The magnetization curve of the spin-½ Heisenberg chain with pendant triangles

Each cell n ∈ ℤ has spins aₙ, bₙ and cₙ of length ½ (ħ = 1), and

H = H₀ − h Sᶻ_total, with H₀ = Σₙ [aₙ·aₙ₊₁ + 0.5 (aₙ·bₙ + aₙ·cₙ) + 0.25 bₙ·cₙ].

Bound M, the ground state's Sᶻ per cell, for h ≥ 0.

Bounds on energies, M and h are rounded outwards (lower ones down, upper ones up). Widths come from the printed bounds.

Let e(h) be the ground-state energy per cell. At h = 1.8, the translates of

K = a₁·a₂ + 0.5 a₁·b₁ + 0.5 a₁·c₁ + 0.25 b₁·c₁ − 1.25 aᶻ₁ − 0.55 aᶻ₂ − 1.8 bᶻ₁ − 1.8 cᶻ₁

add up to H. The sectors of K begin at 3.2625 for total Sᶻ = −2 (1 state), 0.637 for −1 (4), −1.145 for 0 (6), −2.5243 for 1 (4) and −2.1375 for 2 (1). So e(1.8) ≥ −2.525.

Below, L ≤ e comes in the same way from clusters of up to ten spins, with the best added operator that cancels between translates. These are separate certificates, which are not printed, and L(1.8) = −2.338 improves on the bound from K. A matrix-product state with ⟨H₀⟩ ≤ ε and magnetization m (both rounded safely) gives e ≤ U = ε − hm, rounded up. Reversing all spins shows that M ≥ 0 for h > 0. A ground state at h is a trial state at h′, so (h′ − h)M ≤ U(h) − L(h′), and the best h′ on each side gives the last column. A cluster certificate proves M = 1.5 for h > 2.555.

h | ε | m | U | L | proved M
0 | −0.645 | 0 | −0.645 | −0.688 | within ±0.45
0.2 | −0.6154 | 0.5 | −0.7154 | −0.734 | 0.13 to 0.82
0.4 | −0.5143 | 0.8457 | −0.8525 | −0.879 | 0.59 to 1.04
0.6 | −0.4643 | 0.9488 | −1.0335 | −1.078 | 0.77 to 1.07
0.8 | −0.4306 | 0.9975 | −1.2286 | −1.278 | 0.87 to 1.11
1 | −0.3995 | 1.0322 | −1.4317 | −1.478 | 0.92 to 1.13
1.2 | −0.3642 | 1.0643 | −1.6413 | −1.679 | 0.95 to 1.17
1.4 | −0.3223 | 1.0965 | −1.8574 | −1.889 | 0.97 to 1.21
1.6 | −0.2712 | 1.1306 | −2.0801 | −2.109 | 1.00 to 1.25
1.8 | −0.2076 | 1.1679 | −2.3098 | −2.338 | 1.05 to 1.28
2 | −0.1261 | 1.2108 | −2.5477 | −2.578 | 1.09 to 1.32
2.2 | −0.0155 | 1.2634 | −2.7949 | −2.827 | 1.14 to 1.36
2.4 | 0.1544 | 1.337 | −3.0544 | −3.077 | 1.19 to 1.42
2.6 | 0.5625 | 1.5 | −3.3375 | −3.3375 | 1.5

The trial magnetization rises at every step of this grid until it saturates.

At h = 1.2, the rows 0.4 and 1.8 give (−0.879 + 1.6413)/0.8 ≤ M ≤ (−1.6413 + 2.338)/0.6. That interval depends on the cluster (a run of sites in the order a₁, b₁, c₁, a₂, …) as follows. The row a₁…a₂ beats the −2.525 of K on the same cluster, because K has only simple weights and no other added operator.

best of up to three clusters of each length, by the sum of both L | L(0.4) | L(1.8) | M(1.2) | width, as a part of saturation | time
a₁…a₂ | −1.138 | −2.52 | 0.62 to 1.47 | 57% | 0.05 s
a₁…b₂ | −1.127 | −2.518 | 0.64 to 1.47 | 55% | 0.07 s
a₁…c₂ | −1.115 | −2.515 | 0.65 to 1.46 | 54% | 0.08 s
a₁…a₃ | −0.898 | −2.392 | 0.92 to 1.26 | 23% | 0.2 s
a₁…b₃ | −0.895 | −2.391 | 0.93 to 1.25 | 21% | 0.3 s
a₁…c₃ | −0.89 | −2.389 | 0.93 to 1.25 | 21% | 0.9 s
first table (up to 10 spins) | −0.879 | −2.338 | 0.95 to 1.17 | 15% | 9 s

The rounded table can't prove an exactly flat plateau, but it limits how wide one can be. A state of magnetization M has ⟨H₀⟩ ≥ L + hM for every row of the first table. To be a ground state it must lie at or below every trial energy, which is possible only between the fields listed here for chosen values of M.

M | ⟨H₀⟩ ≥ | lowest h | highest h
0 | −0.688 | 0 | (−0.6154 + 0.688)/0.5 ≤ 0.15
1/2 | −0.634 | (−0.634 + 0.645)/0.5 ≥ 0.02 | (−0.5143 + 0.634)/(0.8457 − 0.5) ≤ 0.35
1 | −0.478 | (−0.478 + 0.6154)/(1 − 0.5) ≥ 0.27 | (−0.2712 + 0.478)/(1.1306 − 1) ≤ 1.59